The saturation field of a spin-½ Heisenberg strip with two sites, one triangle and one square per cell

Each cell n ∈ ℤ has spins aₙ and bₙ of length ½ (ħ = 1), and

H = H₀ − h Sᶻ_total, with H₀ = Σₙ [−1.5 (aₙ·bₙ + aₙ·aₙ₊₁) + aₙ·bₙ₊₁ + bₙ·aₙ₊₂].

Bracket h_sat, the least h at which the polarized state is a ground state.

Bounds are rounded outwards (lower ones down, upper ones up), but values after ≈ are rounded to the nearest. Excesses come from the printed numbers, and the one after “up to” is rounded up.

The polarized state has ⟨H₀⟩ = −2 × 1.5 × 1/4 + 2 × 1/4 = −0.25 per cell. A magnon (one spin lowered by a step) of momentum k costs an eigenvalue of h + T, where the Hermitian matrix T has

T_aa = 1.25 − 1.5 cos k, T_bb = −0.25, T_ab = −0.75 + 0.5 e^(ik) + 0.5 e^(−2ik).

With u = cos k, det(h + T) = h² − 1.5uh + h − 2u³ + 1.5u² + 2.625u − 2.125. This is h(h − 0.5) at k = 0 and h² + 2.5h − 1.25 at k = π. Over all k, the largest root in h occurs at k ≈ 0.574π. Below it a magnon lowers the energy, so h_sat ≥ h₁ ≈ 1.08173.

For each spin let ν = ½ − Sᶻ and β = S⁺. Then, summing the quadratic form over sites, H = const + β†(h + T)β + V, with

V = Σₙ [−1.5 [ν(aₙ)ν(bₙ) + ν(aₙ)ν(aₙ₊₁)] + ν(aₙ)ν(bₙ₊₁) + ν(bₙ)ν(aₙ₊₂)].

Magnons attract through ν(aₙ)ν(bₙ) and ν(aₙ)ν(aₙ₊₁), so h₁ might not suffice.

N magnons that change H₀ by E prove h_sat ≥ −E/N. Each row below limits the span from the first magnon to the last, in sites ordered a₁, b₁, a₂, …, which cramps the larger N.

N | greatest span | states | momentum | mean span | h_sat ≥ | above h₁?
2 | 48 | 96 | 0.85π | 18.9 | 1.0742 | no
3 | 24 | 552 | 0.24π | 12.0 | 1.0450 | no
4 | 16 | 1120 | 0.47π | 10.2 | 0.9953 | no
5 | 12 | 990 | π | 9.2 | 0.8908 | no
6 | 12 | 1584 | 0 | 9.8 | 0.8400 | no

From above, H is the sum of the translates of

K = −(3/4) (a₁·b₁ + a₂·b₂ + a₁·a₂ + a₂·a₃) + a₁·b₂ + b₁·a₃ − h[(1/3) (aᶻ₁ + aᶻ₂ + aᶻ₃) + (1/2) (bᶻ₁ + bᶻ₂)],

whose polarized state lies below all its states with 1, 2, 3 and 4 magnons beyond h ≈ 1.873, 1.647, 1.196 and 0.490 respectively (no larger number needs more than the highest of these), so h_sat ≤ 1.873. Longer runs of sites, and added terms that cancel between translates, give these upper bounds:

best cluster tried of each length | equal shares | best terms added | excess over 1.0817 | time
a₁…a₃ | 1.873 | 1.25001 | 16% | 0.06 s
b₁…a₄ | 1.709 | 1.25001 | 16% | 0.07 s
b₁…b₄ | 1.472 | 1.123 | 3.8% | 0.2 s
b₁…a₅ | 1.588 | 1.105 | 2.2% | 0.3 s
b₁…b₅ | 1.465 | 1.097 | 1.4% | 3 s

So 1.0817 ≤ h_sat ≤ 1.097, which leaves open an excess of up to 1.5% over h₁. The upper bound comes from the row b₁…b₅, by a separate certificate that is not printed.

With coupling g on aₙ·bₙ₊₁ + bₙ·aₙ₊₂:

g | h₁ | reached at | best upper bound on b₁…a₅
0.5 | 0.2749 | k ≈ 0.492π | 0.2782
1.5 | (9 + 3√5)/8 ≈ 1.9635 | k ≈ 0.600π | 2.0724
2 | 2.8837 | k ≈ 0.614π | 3.0564
3 | 4.7838 | k ≈ 0.629π | 5.0397